Torsional levels of (fluoromethyl)cyclopropane

Let φ be the H–C–C–F dihedral angle of (fluoromethyl)cyclopropane (SMILES FCC1CC1). In cm⁻¹, on 2π-periodic functions,

H = −F d²/dφ² + V, F = 1.46, V = 715 + 39 cos φ + 252 cos 2φ + 615 cos 3φ − 40 cos 4φ + 22 cos 5φ.

V was fitted to MP2/def2-TZVP energies along a relaxed scan (rms error 3 cm⁻¹), and F to the inverse reduced moment of inertia; the rounded numbers define H. Let E₀ < E₁ < … be the levels whose states are even in φ. Bound the ground level E₀ and the spacings above it, and find what they prove about the shape of (fluoromethyl)cyclopropane. All claims are about this model, not about experiment.

Bounds, including derived ones, the tabulated min U and any figure marked "at least" or "at most", are rounded outwards (lower ones down, upper ones up). Percentages come from the printed numbers.

Between 0° and 180°, V peaks at 0° (1603.0) and 127° (1232.1). The well at 65° has V = 0.286 and V″ = 5402.64, so its harmonic quantum is √(2·1.46·5402.64) = 125.601 and its harmonic ground level 63.087. The well at 180° has V = 251.000 and V″ = 5756.00, so its harmonic quantum is √(2·1.46·5756.00) = 129.644 and its harmonic ground level 315.822.

For any S(φ), Barta's inequality with exp S gives E₀ ≥ min U, where U = V − 1.46(S″ + S′²). A cosine series S makes U a polynomial in cos φ, whose minimum is checked by Sturm's theorem.

S = 14.6 cos φ − 8.6 cos 2φ gives U ≈ 343.4 + 427.0 cos φ + 357.4 cos 2φ + 248.4 cos 3φ + 176.0 cos 4φ + 22.0 cos 5φ, with the minima 41.7 at 65° and 56.2 at 137°.

S = 4.422 cos φ − 4.507 cos 2φ − 3.295 cos 3φ gives a U with the minima 61.09 at 60°, 61.09 at 72° and 262 at 180°.

S = 12.4526 cos φ − 9.95 cos 2φ − 1.0933 cos 3φ − 0.7016 cos 4φ gives a U with the minima 61.607 at 59°, 61.612 at 72° and 61.634 at 152°.

cosines in S | best min U found | distance to the upper bound 62.428183, relative to the zero-point energy 62.1 | time
1 | 0.2 | 100% | 60 ms
2 | 41.6 | 34% | 100 ms
3 | 61.0 | 2.3% | 100 ms
4 | 61.60 | 1.3% | 200 ms
6 | 62.376 | 0.084% | 400 ms
8 | 62.4233 | 0.0079% | 600 ms
12 | 62.42805 | 0.00021% | 1.3 s

Excited levels need another argument. Keep cos mφ for m ≤ M. Within the omitted waves H ≥ 1.46m², and only the first 5 of them couple back, so a finite matrix bounds every level from below. That floor passes E₃ only from m ≈ √(314.7/1.46) = 14.7. The upper ends are Ritz values, and the results after this table use M = 42. Rows that would repeat the one above are left out.

M | E₀ | E₃ | time
6 | [−128, 110] | [145, 771] | 8 ms
12 | [19, 67] | [197, 386] | 10 ms
18 | [62.27, 62.51] | [314.44, 314.79] | 10 ms
24 | [62.42792, 62.42850] | [314.69775, 314.69855] | 20 ms
30 | [62.428182, 62.428183] | [314.698194, 314.698196] | 30 ms
36 | [62.428182, 62.428183] | [314.698194, 314.698195] | 30 ms

In this table Barta's bound with 4 cosines is passed at M = 18. The lowest harmonic level, 63.087, is too high by at least 0.65.

With E₁ in [185.3309, 185.3310], the spacing E₁ − E₀ is 122.90 to 122.91. The same truncation works in the other sector, where the bounds are subtracted before rounding. Among sin mφ, the lowest level is at most 3×10⁻⁹ above E₀. E₀ is about 1169.7 below the lowest peak, at 127°.

Which levels belong to the well at 180°? A Ritz vector's residual, over the certified distance to the neighbouring levels, bounds the error in any probability (Davis–Kahan), here by 8×10⁻⁶. The weights from 127° to 180°, with its symmetric images, are:

level | energy | weight
E₀ | [62.428182, 62.428183] | ≤ 0.001
E₁ | [185.3309, 185.3310] | ≤ 0.001
E₂ | [305.4254, 305.4255] | ≤ 0.001
E₃ | [314.698194, 314.698195] | ≥ 0.999

So E₃ is the first of these levels to lie mostly in that range, and it is below the well's rim, 1232.1. That conformer of (fluoromethyl)cyclopropane is 252.27 to 252.28 cm⁻¹ above the ground level. Against the well at 65°, the minima alone would say 250.71, and the harmonic levels 252.74.

Gaps and ratios use the printed bounds unless stated. Intermediate decimals and uncertified values are each rounded from full precision, but the harmonic levels and the differences between wells use the printed ones.